Building a superpotential for a sum of inverse powers, one function at a time

In the continuum in three dimensions, H = −∇² + V(r) (ħ = 1, mass ½), with V(r) = −6/r + 2/r³. Bound the lowest level E with ℓ = 0 and with ℓ = 1 by factorizing H. Errors are relative to the binding energy.

Bounds are rounded outwards (lower ones down, upper ones up). Errors come from the printed numbers, unless stated otherwise.

For ℓ = 0 and any φ(r), let A = d/dr − 1/r + φ. On reduced radial functions H = A†A + L, where L = V + φ′ + 2φ/r − φ², so E ≥ inf L (Barta), as A†A ≥ 0. If the solution of Au = 0 has a finite norm and energy, it gives the upper bound ⟨L⟩. Maximizing inf L is a convex problem. Of 28 candidate terms, each step adds the one that does best and can be rounded and proved in interval arithmetic, with near ties going to the shorter formula. A few of the others, picked by rank, are compared with it, using unrounded and uncertified optima. The tables give each step's bounds, L at a few radii, and the time to round and prove the lower bound. Errors are measured from the middle of the node count's interval.

1. Alone, r/√(4 + r²) leaves an error of 23%. Using r e^(−0.04r²) instead would make it about the same, and using r e^(−0.2r) instead would make it 1.1 times as large. With φ = 1.5r/√(4 + r²), L = 2/r³ − 6/r + 4.5/√(4 + r²) − 2.25r²/(4 + r²) − 1.5r²/(4 + r²)^(3/2) ≥ −2.68, tightest at r ≈ 1.2.
2. Adding e^(−2r) removes 74% of the error. That gain would be 69% as large with 1/r^(3/2), 20% with 1/(0.5 + r) and 10% with r/√(0.25 + r²). With φ = 1.364r/√(4 + r²) − 3.8e^(−2r), L = 2/r³ − 6/r + 4.092/√(4 + r²) − 1.860496r²/(4 + r²) − 1.364r²/(4 + r²)^(3/2) − 7.6e^(−2r)/r + 7.6e^(−2r) + 10.3664r e^(−2r)/√(4 + r²) − 14.44e^(−4r) ≥ −2.31, tightest at r ≈ 0.93 and 2.8.
3. Adding r e^(−4r²) removes 58% of the error. That gain would be 55% as large with r e^(−2r), 32% with a constant and 1.3% with 1/r^(3/2). With φ = 1.284r/√(4 + r²) − 4.1e^(−2r) − 2.4r e^(−4r²), φ′ = 5.136/(4 + r²)^(3/2) + 8.2e^(−2r) + 2.4(8r² − 1)e^(−4r²) and L ≥ −2.235, tightest at r ≈ 0.67, 1.3 and 2.2.

A validated node count gives −2.1818 < E < −2.1817.
step | lower | error | upper | error | L(0.6) | L(1.2) | L(1.9) | L(2.7) | L(5) | time
1 | −2.68 | 23% | ∞ | – | 1.17 | −2.68 | −2.56 | −2.52 | −2.53 | 20 ms
2 | −2.31 | 5.9% | ∞ | – | −0.93 | −2.26 | −2.27 | −2.31 | −2.25 | 40 ms
3 | −2.235 | 2.4% | ∞ | – | −2.119 | −2.227 | −2.232 | −2.224 | −2.095 | 80 ms

Refitting without one term multiplies the final unrounded error by 27 (r/√(4 + r²)), 8.1 (e^(−2r)) and 2.4 (r e^(−4r²)). At step 3 the dual optimum (uncertified), the lowest-energy distribution that these terms can't rule out, puts probabilities 0.07, 0.29 and 0.64 at r ≈ 0.690, 1.30 and 2.23. Its ⟨r⟩ ≈ 1.85 and ⟨V⟩ ≈ −2.86 compare with the true 1.96 and −2.83.

For ℓ = 1, L = V + φ′ + 4φ/r − φ².

1. Alone, r/√(4 + r²) leaves an error of 10%. Using r e^(−0.04r²) instead would make it 1.3 times as large, and using r e^(−0.2r) instead would make it 1.4 times as large. With φ = 1.28r/√(4 + r²), L = 2/r³ − 6/r + 6.4/√(4 + r²) − 1.6384r²/(4 + r²) − 1.28r²/(4 + r²)^(3/2) ≥ −1.68, tightest at r ≈ 1.2 and 13. Here u = r² exp(−1.28√(4 + r²)).
2. Adding r e^(−0.25r²) removes 66% of the error. That gain would be 99% as large with r/(4 + r²). With φ = 1.23r/√(4 + r²) + 0.107r e^(−0.25r²), L = 2/r³ − 6/r + 6.15/√(4 + r²) − 1.5129r²/(4 + r²) − 1.23r²/(4 + r²)^(3/2) + 0.535e^(−0.25r²) − 0.0535r²e^(−0.25r²) − 0.26322r²e^(−0.25r²)/√(4 + r²) − 0.011449r²e^(−0.5r²) ≥ −1.577, tightest at r ≈ 2.4. Here u = r² exp(0.214e^(−0.25r²) − 1.23√(4 + r²)).
3. Adding e^(−2r) removes 30% of the error. That gain would be 90% as large with 1/r^(3/2). With φ = 1.22r/√(4 + r²) + 0.11r e^(−0.25r²) − 1.1e^(−2r), φ′ = 4.88/(4 + r²)^(3/2) + 0.055(2 − r²)e^(−0.25r²) + 2.2e^(−2r) and L ≥ −1.561, tightest at r ≈ 2.7.

A validated node count gives −1.5243 < E < −1.5242.
step | lower | error | upper | error | L(0.8) | L(1.6) | L(2.4) | L(3.6) | L(6) | time
1 | −1.68 | 10% | −1.491 | 2.2% | −0.93 | −1.60 | −1.52 | −1.56 | −1.64 | 20 ms
2 | −1.577 | 3.5% | −1.480 | 2.9% | −0.671 | −1.575 | −1.577 | −1.554 | −1.555 | 50 ms
3 | −1.561 | 2.4% | −1.508 | 1.1% | −1.161 | −1.529 | −1.556 | −1.544 | −1.540 | 70 ms

At step 3 the dual optimum (uncertified), the lowest-energy distribution that these terms can't rule out, puts probabilities 0.231, 0.751 and 0.018 at r ≈ 1.15, 2.78 and 9.17. Its ⟨r⟩ ≈ 2.52 and ⟨V⟩ ≈ −2.46 compare with the true 2.57 and −2.40.